A two-dimensional donor in a disc with a magnetic field and a flux line: Temple and Lehmann bounds

In effective atomic units, H = ½(−i∇ + A)² − 1/r acts in the 2D continuum region r < 1, with ψ = 0 at r = 1. The vector potential A_φ = 4r + (1/3)/r describes a uniform field B = 8 and a line of 1/3 flux quanta at the centre. States go as e^(imφ). The wave function is regular at r = 0. Enclose E, the lowest level with m = 0. Levels are counted within that sector.

Bounds, including intermediate ones, are rounded outwards (lower ones down, upper ones up). Gaps and percentages come from the printed numbers.

If E < ρ ≤ E₂, the second level, then (H − E)(H − ρ) ≥ 0. That gives Temple's E ≥ ⟨H⟩ − variance/(ρ − ⟨H⟩) whenever ⟨H⟩ < ρ. Here ½(m/r + A_φ)² = (1/18)/r² + 4/3 + 8r², so the kinetic energy has angular momentum 1/3. The terms 4/3 + 8r² are at least 4/3. Removing the wall at r = 1 lowers every level, to the Coulomb level n = 1/3 + 3/2 = 11/6, so E₂ ≥ −1²/(2·(11/6)²) + 4/3 ≥ 1.184. A share 0.2 of the kinetic energy holds −1/r above its level n = 5/6, −0.72/0.2. The other 0.8 sees the empty cavity, whose second level exceeds 18.19, so E₂ ≥ 0.8·18.19 − 0.72/0.2 + 4/3 ≥ 12.28. The tangent 1/r ≤ (1/18)/r² + 9/2 turns the empty cavity's Bessel order 1/3 into 0. That function's second positive zero exceeds 5.52, so E₂ ≥ 5.52²/2 − 9/2 + 4/3 ≥ 12.06. Rounding down, take ρ = 12.

Put r = x and write the radial function as r^(1/3) f(x). On 0 < x < 1,
  Hf = [−3x f″ − 5f′ − (6 − 8x − 48x³)f]/(6x).
The measure is x^(5/3) dx, and f needs f(1) = 0. The first three basis functions are
  f₁ = 1 − x,  Hf₁ = −(1/6)/x + 7/3 − (4/3)x + 8x² − 8x³
  f₂ = x − x²,  Hf₂ = −(5/6)/x + 5/3 + (7/3)x − (4/3)x² + 8x³ − 8x⁴
  f₃ = x² − x³,  Hf₃ = −8/3 + (9/2)x + (7/3)x² − (4/3)x³ + 8x⁴ − 8x⁵
i, j | ⟨fᵢ, fⱼ⟩ | ⟨fᵢ, Hfⱼ⟩ | ⟨Hfᵢ, Hfⱼ⟩
1, 1 | 27/616 | 291/1360 | 6798433/4696692
1, 2 | 27/1309 | 299001/2408560 | ≈1.35825285
2, 2 | 27/2380 | 3169857/31311280 | ≈1.82280052
1, 3 | 27/2380 | 620913/7827820 | ≈1.14007993
2, 3 | 27/3910 | 4251399/56751695 | ≈1.60796233
3, 3 | 27/5980 | 2549373/41273960 | ≈1.73357538

Alone, f₁ has ⟨H⟩ = 7469/1530 ≈ 4.88 and variance 9.193. Subtracting 9.193/7.12 ≈ 1.29 gives E ≥ 3.59.
The 2×2 secular equation ε² − 24.2854ε + 87.0641 ≈ 0 has roots 4.3722 and 19.914 (rounded up), so E ≤ 4.3722. Lehmann's vector, which maximizes the Temple bound, is near
  f = 2f₁ − f₂ = 2 − 3x + x²,
  Hf = (1/2)/x + 3 − 5x + (52/3)x² − 24x³ + 8x⁴,
with ⟨H⟩ ≈ 4.421 and variance 1.377. Subtracting 1.377/7.579 ≈ 0.182 gives E ≥ 4.239.
The 3×3 secular equation ε³ − 72.04738ε² + 1236.873ε − 4113.296 ≈ 0 has roots 4.3709, 19.557 and 48.120 (rounded up), so E ≤ 4.3709. Lehmann's vector is near
  f = 4f₁ − f₂ − f₃ = 4 − 5x + x³,
  Hf = (1/6)/x + 31/3 − (73/6)x + 31x² − (116/3)x³ + 8x⁵,
with ⟨H⟩ ≈ 4.437 and variance 1.239. Subtracting 1.239/7.563 ≈ 0.164 gives E ≥ 4.273.

More polynomials close the gap, which is given relative to Δ = E₂ − E ≈ 14.3:
functions | Ritz upper | Temple with Ritz's vector | Lehmann lower | gap/Δ | seconds
1 | 4.9 | 3.5 | 3.5 | 0.098 | 0.001
2 | 4.38 | 4.15 | 4.24 | 0.0098 | 0.003
3 | 4.371 | 4.177 | 4.281 | 0.0063 | 0.003
4 | 4.36217 | 4.36085 | 4.36158 | 4.1e-5 | 0.004
6 | 4.362147 | 4.362088 | 4.362122 | 1.7e-6 | 0.008
8 | 4.362145668 | 4.362145551 | 4.362145630 | 2.7e-9 | 0.01

The lower bound that each floor gives, with three functions (the last is min Hψ/ψ for a polynomial with one node):
floor | ρ | Lehmann
free atom | 1.184 | no bound
shared kinetic energy | 12.28 | 4.2858
inverse-square tangent | 12.06 | 4.2820
local energy | 18.7 | 4.3587
At ρ = 12, raising the lower bound from 4.281 to 4.362145630 closes 90% of the 3-function gap.

The sector's lowest level of H + g/r is concave in g, with slope ⟨1/r⟩. Local-energy bounds put it above 4.6988 at g = 0.1, above 4.0197 at g = −0.1 and below 4.3622 at g = 0. The two chords give 3.366 ≤ ⟨1/r⟩ ≤ 3.425.